A ground-state mean from energy bounds: the transverse-field Ising model on an infinite chain of corner-sharing tetrahedra

Each site has a spin ½ with Pauli matrices X, Y, Z, and a string is a product of these. H is the sum of h over all shifts of the site numbers by multiples of 3. Its ground-state energy is e₀ for each copy of h. Enclose ⟨O⟩ in any ground state that those shifts leave unchanged, for
  (a) h = −Z₁Z₂ − Z₁Z₃ − Z₁Z₄ − Z₂Z₃ − Z₂Z₄ − Z₃Z₄ − X₁ − X₂ − X₃
    O = Z₁Z₂ + Z₁Z₃ + Z₁Z₄ + Z₂Z₃ + Z₂Z₄ + Z₃Z₄
  (b) h = −4Z₁Z₂ − 4Z₁Z₃ − 4Z₁Z₄ − 4Z₂Z₃ − 4Z₂Z₄ − 4Z₃Z₄ − X₁ − X₂ − X₃
    O = Z₁Z₂ + Z₁Z₃ + Z₁Z₄ + Z₂Z₃ + Z₂Z₄ + Z₃Z₄
  (c) h = −Z₁Z₂ − Z₁Z₃ − 4Z₁Z₄ − Z₂Z₃ − Z₂Z₄ − Z₃Z₄ − X₁ − 5X₂ − 5X₃
    O = X₁ + X₂ + X₃

Bounds are rounded outwards (lower ones down, upper ones up). Percentages come from the rounded numbers as printed.

(a) For an upper bound, take these blocks side by side (unnormalized, with Z = 1 on ↑), repeated every three sites:
  7|↑⟩ + |↓⟩ on site 1, with ⟨X₁⟩ = 7/25, ⟨Z₁⟩ = 24/25
  6|↑⟩ + |↓⟩ on site 2, with ⟨X₂⟩ = 12/37, ⟨Z₂⟩ = 35/37
  6|↑⟩ + |↓⟩ on site 3, with ⟨X₃⟩ = 12/37, ⟨Z₃⟩ = 35/37
A term's mean is the product of its parts' means in the blocks. This gives ⟨h⟩ = −(24/25)·(35/37) − (24/25)·(35/37) − (24/25)·(24/25) − (35/37)·(35/37) − (35/37)·(24/25) − (35/37)·(24/25) − 7/25 − 12/37 − 12/37 ≤ −6.3774.

From here on, consider only states that H's shifts leave unchanged, so that a string and its shifts have the same mean. If K = h + λO has ⟨K⟩ ≥ L in every such state, then in a ground state λ⟨O⟩ is at least L minus the trial energy.

For λ = 1/2, K = −(1/2)Z₁Z₂ − (1/2)Z₁Z₃ − (1/2)Z₁Z₄ − (1/2)Z₂Z₃ − (1/2)Z₂Z₄ − (1/2)Z₃Z₄ − X₁ − X₂ − X₃. On any set of mutually anticommuting strings P, Σ⟨P⟩² ≤ 1, because the operator Σ⟨P⟩P has the mean Σ⟨P⟩² and squares to that same number. These inequalities can be added with weights. The weighted sets
  1 × {Z₁Z₂, X₁}
  1 × {Z₁Z₃, X₃}
  1 × {Z₂Z₃, X₂}
  1 × {Z₁Z₄, X₁}
  1 × {Z₂Z₄, X₂}
  1 × {Z₃Z₄, X₃}
add up to ⟨Z₁Z₂⟩² + ⟨Z₁Z₃⟩² + ⟨Z₁Z₄⟩² + ⟨Z₂Z₃⟩² + ⟨Z₂Z₄⟩² + ⟨Z₃Z₄⟩² + 2⟨X₁⟩² + 2⟨X₂⟩² + 2⟨X₃⟩² ≤ 6. By Cauchy–Schwarz, with each squared coupling divided by its coefficient in that sum,
  ⟨K⟩² ≤ 6·((1/4)/1 + (1/4)/1 + (1/4)/1 + (1/4)/1 + (1/4)/1 + (1/4)/1 + 1/2 + 1/2 + 1/2) = 18,
so ⟨O⟩ ≥ (−√18 + 6.3774)/(1/2) ≥ 4.269.

For λ = −2, K = −3Z₁Z₂ − 3Z₁Z₃ − 3Z₁Z₄ − 3Z₂Z₃ − 3Z₂Z₄ − 3Z₃Z₄ − X₁ − X₂ − X₃. The weighted sets
  1 × {Z₁Z₂, X₁}
  1 × {Z₁Z₃, X₃}
  1 × {Z₂Z₃, X₂}
  1 × {Z₁Z₄, X₁}
  1 × {Z₂Z₄, X₂}
  1 × {Z₃Z₄, X₃}
add up to ⟨Z₁Z₂⟩² + ⟨Z₁Z₃⟩² + ⟨Z₁Z₄⟩² + ⟨Z₂Z₃⟩² + ⟨Z₂Z₄⟩² + ⟨Z₃Z₄⟩² + 2⟨X₁⟩² + 2⟨X₂⟩² + 2⟨X₃⟩² ≤ 6. By Cauchy–Schwarz,
  ⟨K⟩² ≤ 6·(9 + 9 + 9 + 9 + 9 + 9 + 1/2 + 1/2 + 1/2) = 333,
so ⟨O⟩ ≤ (√333 − 6.3774)/2 ≤ 5.936.

Hence 4.269 ≤ ⟨O⟩ ≤ 5.936, which is 14% of [−6, 6]. Numerically (uncertified, on a ring of 12 sites) ⟨O⟩ ≈ 5.586.

(b) For an upper bound, take the uniform mixture with Z₁Z₂ = Z₁Z₃ = Z₂Z₄ = 1, repeated every three sites. Only products of the fixed strings have nonzero means, so ⟨Z₁Z₄⟩ = ⟨Z₂Z₃⟩ = ⟨Z₃Z₄⟩ = 1, ⟨X₁⟩ = ⟨X₂⟩ = ⟨X₃⟩ = 0. This gives ⟨h⟩ = −4 − 4 − 4 − 4 − 4 − 4 = −24.

For λ = 2, K = −2Z₁Z₂ − 2Z₁Z₃ − 2Z₁Z₄ − 2Z₂Z₃ − 2Z₂Z₄ − 2Z₃Z₄ − X₁ − X₂ − X₃. The weighted sets
  1 × {Z₁Z₂, X₁}
  1 × {Z₁Z₃, X₃}
  1 × {Z₂Z₃, X₂}
  1 × {Z₁Z₄, X₁}
  1 × {Z₂Z₄, X₂}
  1 × {Z₃Z₄, X₃}
add up to ⟨Z₁Z₂⟩² + ⟨Z₁Z₃⟩² + ⟨Z₁Z₄⟩² + ⟨Z₂Z₃⟩² + ⟨Z₂Z₄⟩² + ⟨Z₃Z₄⟩² + 2⟨X₁⟩² + 2⟨X₂⟩² + 2⟨X₃⟩² ≤ 6. By Cauchy–Schwarz,
  ⟨K⟩² ≤ 6·(4 + 4 + 4 + 4 + 4 + 4 + 1/2 + 1/2 + 1/2) = 153,
so ⟨O⟩ ≥ (−√153 + 24)/2 ≥ 5.815.

From above we keep the trivial ⟨O⟩ ≤ 6.

Hence 5.815 ≤ ⟨O⟩ ≤ 6.000, which is 1.5% of [−6, 6]. Numerically ⟨O⟩ ≈ 5.974.

(c) For an upper bound, take the state, repeated every three sites:
  2|↑↑↓⟩ + 3|↑↓↓⟩ + 3|↓↑↓⟩ + 5|↓↓↓⟩ on sites 2, 3 and 4, with ⟨X₂⟩ = ⟨X₃⟩ = 42/47, ⟨Z₂⟩ = ⟨Z₃⟩ = −21/47, ⟨X₄⟩ = 0, ⟨Z₄⟩ = −1, ⟨Z₂Z₃⟩ = 11/47, ⟨Z₂Z₄⟩ = ⟨Z₃Z₄⟩ = 21/47
This gives ⟨h⟩ = −(−1)·(−21/47) − (−1)·(−21/47) − 4·(−1)·(−1) − 11/47 − 21/47 − 21/47 − 5·(42/47) − 5·(42/47) = −703/47 ≤ −14.9574.

For λ = 3/2, K = −Z₁Z₂ − Z₁Z₃ − 4Z₁Z₄ − Z₂Z₃ − Z₂Z₄ − Z₃Z₄ + (1/2)X₁ − (7/2)X₂ − (7/2)X₃. The weighted sets
  2 × {Z₁Z₂, X₂}
  2 × {Z₁Z₃, X₃}
  1 × {Z₂Z₃, X₂}
  1 × {Z₂Z₃, X₃}
  5 × {Z₁Z₄, X₁}
  2 × {Z₂Z₄, X₂}
  2 × {Z₃Z₄, X₃}
add up to 2⟨Z₁Z₂⟩² + 2⟨Z₁Z₃⟩² + 5⟨Z₁Z₄⟩² + 2⟨Z₂Z₃⟩² + 2⟨Z₂Z₄⟩² + 2⟨Z₃Z₄⟩² + 5⟨X₁⟩² + 5⟨X₂⟩² + 5⟨X₃⟩² ≤ 15. By Cauchy–Schwarz,
  ⟨K⟩² ≤ 15·(1/2 + 1/2 + 16/5 + 1/2 + 1/2 + 1/2 + (1/4)/5 + (49/4)/5 + (49/4)/5) = 639/4,
so ⟨O⟩ ≥ (−√(639/4) + 14.9574)/(3/2) ≥ 1.545.

For λ = −2, K = −Z₁Z₂ − Z₁Z₃ − 4Z₁Z₄ − Z₂Z₃ − Z₂Z₄ − Z₃Z₄ − 3X₁ − 7X₂ − 7X₃. The weighted sets
  2 × {Z₁Z₂, X₂}
  2 × {Z₁Z₃, X₃}
  1 × {Z₂Z₃, X₂}
  1 × {Z₂Z₃, X₃}
  3 × {Z₁Z₄, X₁}
  2 × {Z₂Z₄, X₂}
  2 × {Z₃Z₄, X₃}
add up to 2⟨Z₁Z₂⟩² + 2⟨Z₁Z₃⟩² + 3⟨Z₁Z₄⟩² + 2⟨Z₂Z₃⟩² + 2⟨Z₂Z₄⟩² + 2⟨Z₃Z₄⟩² + 3⟨X₁⟩² + 5⟨X₂⟩² + 5⟨X₃⟩² ≤ 13. By Cauchy–Schwarz,
  ⟨K⟩² ≤ 13·(1/2 + 1/2 + 16/3 + 1/2 + 1/2 + 1/2 + 9/3 + 49/5 + 49/5) = 11869/30,
so ⟨O⟩ ≤ (√(11869/30) − 14.9574)/2 ≤ 2.467.

Hence 1.545 ≤ ⟨O⟩ ≤ 2.467, which is 15% of [−3, 3]. Numerically ⟨O⟩ ≈ 1.908.